Certifying the spin gap of a C₁₁H₁₁ cation with one heptagon in the Pariser–Parr–Pople model

The neutral parent is C₁₁H₁₁, with the SMILES [CH2]C=C1C=CC=C(C=C)C=C1. Its 11 carbons, numbered in that order, have one π orbital each, and the 11 bonds are 1–2–…–9, 10–11, 3–11 and 7–10. The Hamiltonian is H = −t Σ hᵢⱼ + U Σ nᵢ↑nᵢ↓ + Σ Vᵢⱼ(nᵢ − 1)(nⱼ − 1), where hᵢⱼ = Σσ (c†ᵢσ cⱼσ + h.c.) hops along a bond. Here t = 2.4 eV and U = 8 eV. The geometry is idealized as flat, with bonds of 1.4 Å, regular rings, radial bonds from the rings and 120° angles in the chains; 1–2–3–11 and 10–7–8–9 are trans. The last sum has each pair of atoms once. At r Å apart, Vᵢⱼ is the screened form U/(2√(1 + 0.6117r²)) rounded to 0.01 eV, which at the shortest distances gives 2.70 eV at 1.40 Å, 1.90 eV at 2.37 Å and 1.87 eV at 2.42 Å.

For 10 π electrons in this finite lattice model, E(S) is the lowest energy with total spin S. Which spin lies lowest, and by how much?

Bounds are rounded outwards (lower ones down, upper ones up). Gaps and percentages come from the rounded numbers.

The Hückel levels are −5.264, −4.234, −3.108, −2.400, −1.665, 0.708, 0.951, 2.400, 2.864, 4.800 and 4.948 eV, so 10 free electrons close a shell below a gap of 2.373 eV. Atom by atom, the frontier orbitals are (0.46, 0.32, −0.24, −0.34, 0, 0.34, 0.24, −0.32, −0.46, 0.14, −0.14) at −1.665 eV and (0.42, −0.12, −0.38, −0.06, 0.40, −0.06, −0.38, −0.12, 0.42, 0.29, 0.29) at 0.708 eV. The table has the first four of the six possible spins.

S | multiplets | free electrons | E(S) ≤ (Lanczos vector)
0 | 60,984 | −33.34 | −23.608
1 | 98,010 | −30.97 | −21.680
2 | 45,375 | −27.62 | −19.425
3 | 8,470 | −22.11 | −15.977

The trial states suggest Δ = E(1) − E(0) ≈ 1.928 eV, but a positive lower bound on Δ needs a lower bound on E(1) above −23.608 eV. We minimize ⟨H⟩ over moments for which ⟨A†B⟩ is a positive semidefinite matrix, and verify the dual solution in interval arithmetic. The sector enters as ⟨A†Z⟩ = 0 for Z = Σnᵢ − 10 and the total Sᶻ − S and S⁺, which annihilate a multiplet's top state. Moments are averaged over the symmetry (1↔9, 2↔8, 3↔7, 4↔6, 10↔11). Rung 0 draws A and B from 1, cᵢσ, nᵢ, nᵢ↑nᵢ↓, cᵢ↑cᵢ↓ and the spins Sᵢ, and each later rung adds a family, all together with adjoints, spin-rotated images and i ↔ j.

rung | added | moments | seconds | E(0) ≥ | E(1) ≥ | Δ ≥ | Δ ≤
0 | – | 217 and 393 | 0.5 | −33.984 | −31.583 | −7.975 | 12.304
1 | nᵢ↓cᵢ↑ on the 11 atoms | 302 and 563 | 0.7 | −26.032 | −24.956 | −1.348 | 4.352
2 | c†ᵢσ cⱼσ′ and cᵢσ cⱼσ′ on the 11 bonds | 661 and 1513 | 6.4 | −24.999 | −23.643 | −0.035 | 3.319
3 | Sᶻᵢcⱼ↑ + S⁻ᵢcⱼ↓ on the 11 bonds | 948 and 2087 | 11 | −24.409 | −23.001 | 0.607 | 2.729
4 | nᵢcⱼ↑ on the 11 bonds | 1409 and 3022 | 27 | −24.248 | −22.819 | 0.789 | 2.568
5 | c†ⱼ↓cᵢ↑cᵢ↓ on the 11 bonds | 2038 and 4280 | 56 | −24.101 | −22.659 | 0.949 | 2.421

Rung 3 is the first to prove Δ > 0, and the last bracket is 76% as wide as the expected gap. For the other spins, rung 1 without the condition on S⁺ gives E(S) ≥ −22.437 eV for all S ≥ 2. So the ground state is a singlet, and these bounds put every other spin at least 0.949 eV higher. The differences of each rung's two lower bounds, 1.076, 1.356, 1.408, 1.429 and 1.442 eV from rung 1 on, are only estimates. At rung 3, a rotation-invariant mixture with only ⟨S²⟩ ≥ 2 has 948 moments and gives E(1) ≥ −24.404 eV, a loss of 1.403 eV. Keeping Sᶻ = 1 but dropping the condition on S⁺ gives −23.002 eV, a loss of 0.001 eV.

Some uncertified moments at rung 5, beside the symmetry-averaged trial states', are:

moment | S = 0, optimum | S = 0, trial | S = 1, optimum | S = 1, trial
⟨Sᶻ₁⟩ | 0.000 | 0.000 | 0.193 | 0.244
⟨Sᶻ₂⟩ | 0.000 | 0.000 | 0.041 | 0.051
⟨Sᶻ₃⟩ | 0.000 | 0.000 | 0.062 | 0.083
⟨Sᶻ₄⟩ | 0.000 | 0.000 | 0.119 | 0.060
⟨Sᶻ₅⟩ | 0.000 | 0.000 | 0.031 | 0.052
⟨Sᶻ₁₀⟩ | 0.000 | 0.000 | 0.070 | 0.037
⟨h₁₂⟩ | 1.556 | 1.611 | 1.238 | 1.144
⟨h₂₃⟩ | 0.855 | 0.785 | 1.043 | 1.062
⟨h₃₄⟩ | 1.097 | 1.133 | 0.938 | 1.025
⟨h₃,₁₁⟩ | 1.057 | 1.073 | 0.960 | 0.796
⟨h₄₅⟩ | 1.214 | 1.223 | 1.172 | 1.207
⟨h₁₀,₁₁⟩ | 1.292 | 1.306 | 1.236 | 1.467
electrons per orbital at −2.400 | 1.874 | 1.889 | 1.758 | 1.790
electrons per orbital at −1.665 | 1.753 | 1.858 | 1.167 | 1.103
electrons per orbital at 0.708 | 0.181 | 0.100 | 0.593 | 0.866
electrons per orbital at 0.951 | 0.149 | 0.092 | 0.467 | 0.124

For the plain Hubbard model on the same graph, in units of t, the first rungs give these lower bounds on Δ.

model | E(0) ≤ | E(1) ≤ | difference | rung 1 | rung 2 | rung 3
Hubbard, U = 1t | −11.817 | −10.921 | 0.896 | 0.574 | 0.626 | 0.746
Hubbard, U = 2t | −10.132 | −9.325 | 0.807 | 0.063 | 0.206 | 0.464
Hubbard, U = 4t | −7.756 | −7.133 | 0.623 | −0.700 | −0.436 | −0.010